Bose–Hubbard model on the honeycomb lattice at filling 3/4

Each site of the infinite honeycomb lattice holds any number of bosons, n = b†b. A site has 3 neighbours.
H = −Σ_⟨ij⟩ K_ij + Σ u_i, with K_ij = b_i†b_j + h.c. and u = (5/2)n(n − 1).
Bound e, the lowest energy per site at mean density ⟨n⟩ = 3/4.

Bounds and percentage ranges are rounded outwards (lower ends down, upper ends up). Gaps and other percentages come from the printed numbers.

Anderson's bound writes H as a sum of overlapping cluster Hamiltonians h, each at least its lowest level. A chemical potential handles the density: replacing u by v = u + n shifts e by 0.75. Each h conserves N = Σ n, so small N can be diagonalized (levels at or near the minimum are rounded down, to certified floors). For the tail of large N, h is bounded by a sum of one-site floors, since ±K_ij ≤ n_i + n_j.
A bond has h = −K₁₂ + (1/3)(v₁ + v₂). On |1, 1⟩, |2, 0⟩ (symmetrized) it is [2/3, −2; −2, 7/3]. For N = 0…2 the lowest levels are 0, −0.6667, −0.6667. For whole n the floor is (5/6)n² − 1.5n ≥ n − 5/3 on each end, so h ≥ N − 10/3, which is at least −0.3334 from N = 3 on. So e ≥ −0.75 + 3/2 × (−0.6667) ≥ −1.751.

For the star of bonds around a site, let h be 0.6u + 0.35n at the centre, plus the mean of 0.4u + 0.76n − 1.5K over its 3 neighbours. For N = 0…6 the lowest levels are 0, −0.566, −0.772, −0.7745, −0.581, −0.168, 0.453. For whole n the floor is 1.5n² − 2.65n ≥ 0.6n − 1.75 on the centre and (1/3)n² − 0.58n ≥ 0.6n − 77/75 on each of 3 tips, so h ≥ 0.6N − 4.83, which is at least −0.63 from N = 7 on. The stars add up to H with u replaced by u + 1.11n, so e ≥ −0.8325 − 0.7745 ≥ −1.607.

Trial states bound e from above. The best Gutzwiller product of one-site states that was found has probabilities P(0), P(1), … ≈ 0.359, 0.538, 0.098, 0.005, <0.001, … with |⟨b⟩| = 0.80. From its unrounded amplitudes, on-site energy 0.569 and hopping −1.94 give e ≤ −1.371. Products of clusters of 2 sites, holding 1/3 of the bonds, give −1.391. Those of 4 sites, holding 1/2 of the bonds, give −1.403.

In the table, a cluster's bonds first have equal weights within a class, each with its share of its ends. Then each u, n and bond gets its own weight. The chemical potential is optimized for every entry. Sectors up to the listed N are certified one by one, on symmetric states, which hold the lowest level by Perron–Frobenius. A double star is a bond and every bond that touches it. A ball of radius 2 has the sites within two steps of one, and their bonds. An asterisk means that the tail's floor is reached, so a higher N could do better. Gaps from the reweighted bounds to −1.403 are relative to T = 1.94, the size of the hopping energy in the cluster product.
clusters | sites | N ≤ | states in the largest sector | e ≥ (equal) | e ≥ (reweighted) | gap | seconds
bonds | 2 | 24 | 13 | −1.751 | −1.751 | 18% | 0.07
stars | 4 | 7 | 31 | −1.612 | −1.607 | 11% | 0.08
double stars | 6 | 12 | 1058 | −1.548 | −1.534 | 6.8% | 0.5
hexagons | 6 | 10 | 280 | −1.555 | −1.555 | 7.8% | 0.1
balls of radius 2 | 10 | 18 | 170177 | −1.524 | −1.500* | 5.0% | 73

For the balls of radius 2, leaving the weights of n, of u or of the bonds unoptimized gives −1.502, −1.516 or −1.522. With all weights free, also making equivalent sites agree on every P(n) up to n = 4 adds nothing visible. Thus −1.500 ≤ e ≤ −1.403, and the Gutzwiller bound is too high by 1.6% to 6.7% of T.

With the hopping scaled by s, using reweighted double stars:
s | e ≥ | Gutzwiller e ≤ | its largest |⟨b⟩|
1/4 | −0.243 | −0.182 | 0.56
1/2 | −0.606 | −0.488 | 0.70
3/4 | −1.048 | −0.902 | 0.77
5/4 | −2.044 | −1.867 | 0.82
3/2 | −2.567 | −2.380 | 0.83
2 | −3.637 | −3.435 | 0.84
As e is concave in s, the true hopping energy at s = 1 is at least (−3.637 + 1.403)/1 = −2.234 and at most (−1.403 + 0.606)/0.5 = −1.594.